Nucleation of superconductivity at a surface in a stepped magnetic field

The linearized Ginzburg–Landau operator H = −∂²/∂x² + (−i∂/∂y − A(x))² acts in the continuum half-plane, with ∂ψ/∂x = ½ψ at x = 0. The field B = A′ is 2 for 0 < x < 0.5 and 1 for x > 0.5, and A(0) = 0. Enclose E, the bottom of the spectrum.

Bounds are rounded outwards (lower ones down, upper ones up), and the least values of G and the parabolas' minima are rounded down. Gaps come from the printed numbers.

Here A = 2x and x + 0.5 in turn. For ψ = e^(iky)f(x), the potential for f is (A − k)², with lowest level E(k).

From above, take f = 3 + 2x − x² on 0 < x < 3, and 0 elsewhere.
x | ∫f² | ∫f′² | ∫Af² | ∫A²f²
0 to 0.5 | 2813/480 | 7/6 | 3017/960 | 7267/3360
0.5 to 3 | 2375/96 | 65/6 | 5875/128 | 248375/2688
The best k is ⟨A⟩ ≈ 1.60265, with energy 0.3922 + 3.0903 − 2.5685 + 0.1471 (the last from the boundary), so E ≤ 1.062.

At k = 1.6, for any continuous F, expanding ∫(f′ + Ff)² ≥ 0 bounds E(k) by the least of G = F′ − F² + (A − 1.6)².
x | F | G | least
0 to 0.25 | −0.5 − 0.08x | 2.23 − 6.48x + 3.9936x² | 0.859
0.25 to 0.5 | −0.67 + 0.6x | 2.7111 − 5.596x + 3.64x² | 0.823
0.5 to 0.75 | −0.75 + 0.76x | 1.4075 − 1.06x + 0.4224x² | 0.850
0.75 to 1 | −0.81 + 0.84x | 1.3939 − 0.8392x + 0.2944x² | 0.849
1 to 1.25 | −0.85 + 0.88x | 1.3675 − 0.704x + 0.2256x² | 0.840
1.25 to 1.5 | −0.85 + 0.88x | 1.3675 − 0.704x + 0.2256x² | 0.819
1.5 to 1.75 | −0.85 + 0.88x | 1.3675 − 0.704x + 0.2256x² | 0.818
1.75 to 2 | −0.85 + 0.88x | 1.3675 − 0.704x + 0.2256x² | 0.826
2 to 2.25 | −0.77 + 0.84x | 1.4571 − 0.9064x + 0.2944x² | 0.821
2.25 to 2.5 | −0.59 + 0.76x | 1.6219 − 1.3032x + 0.4224x² | 0.828
above 2.5 | −1.19 + x | 0.7939 + 0.18x | 1.243
The boundary term has the right sign, as F(0) = −0.5 ≥ −0.5, so E(1.6) ≥ 0.818, against an uncertified estimate of 0.948.

Outside −2.5 ≤ k ≤ 3.5, |A − k| ≥ 2.5 for 0 ≤ x ≤ 0.5. Any zero of A − k then has 2.5 magnetic lengths of uniform field on each side. Cut out with Neumann ends, that oscillator starts above 0.98|B|, and the potential is higher everywhere else, so E(k) ≥ 0.98. In between, E(k) − k² is a minimum of functions linear in k, so it's concave and lies above its chords. Fine step potentials bound E(k) at each node:
k | E(k) ≥ | parabola below E back to the last node (rounded) | its minimum
−2.5 | 12.238 | – | –
1 | 1.076 | k² − 1.6891k + 1.7651 | 1.051 at 0.84
1.4 | 0.961 | k² − 2.6875k + 2.7635 | 0.957 at 1.34
1.57 | 0.948 | k² − 3.0465k + 3.2661 | 0.945 at 1.52
1.7 | 0.947 | k² − 3.2777k + 3.6291 | 0.943 at 1.64
1.83 | 0.952 | k² − 3.4915k + 3.9926 | 0.944 at 1.75
2 | 0.962 | k² − 3.7712k + 4.5044 | 0.948 at 1.89
2.3 | 0.981 | k² − 4.2367k + 5.4353 | 0.947 at 2.12
2.6 | 0.992 | k² − 4.8633k + 6.8767 | 0.963 at 2.43
2.9 | 0.997 | k² − 5.48333k + 8.48867 | 0.971 at 2.74
3.2 | 0.999 | k² − 6.0933k + 10.2577 | 0.975 at 3.05
3.5 | 0.999 | k² − 6.7000k + 12.1990 | 0.976 at 3.35
The weakest stretch, 1.57 to 1.7, gives E ≥ 0.943.

Finite elements at k = 1.645 give E ≤ 0.94738. Adding nodes where the bound is weakest, with each E(k) bounded to five places:
nodes | weakest k | lower | gap/max abs(B) | seconds
2 | 1.44 | −3.3 | 2.1 | 0.5
4 | 1.69 | 0.60 | 0.17 | 0.8
7 | 1.44 | 0.881 | 0.033 | 1
11 | 1.83 | 0.932 | 0.0077 | 2
16 | 1.67 | 0.94662 | 3.8e-4 | 3
19 | 1.65 | 0.94724 | 7.0e-5 | 3
With 19 nodes, the parabolas stay above the unrounded upper bound outside [1.61, 1.7], so any minimizing k lies there.

At k = 1.645, ⟨x⟩ ≈ 1.18, ⟨(A − k)²⟩ ≈ 0.488 and E″ ≈ 0.37, and the regions hold 0.1579 and 0.8421 of the state (uncertified). The band dips at least 0.052 below the bulk Landau level 1. The commutator bound H ≥ B ≥ 1 is false here, as it omits a boundary term.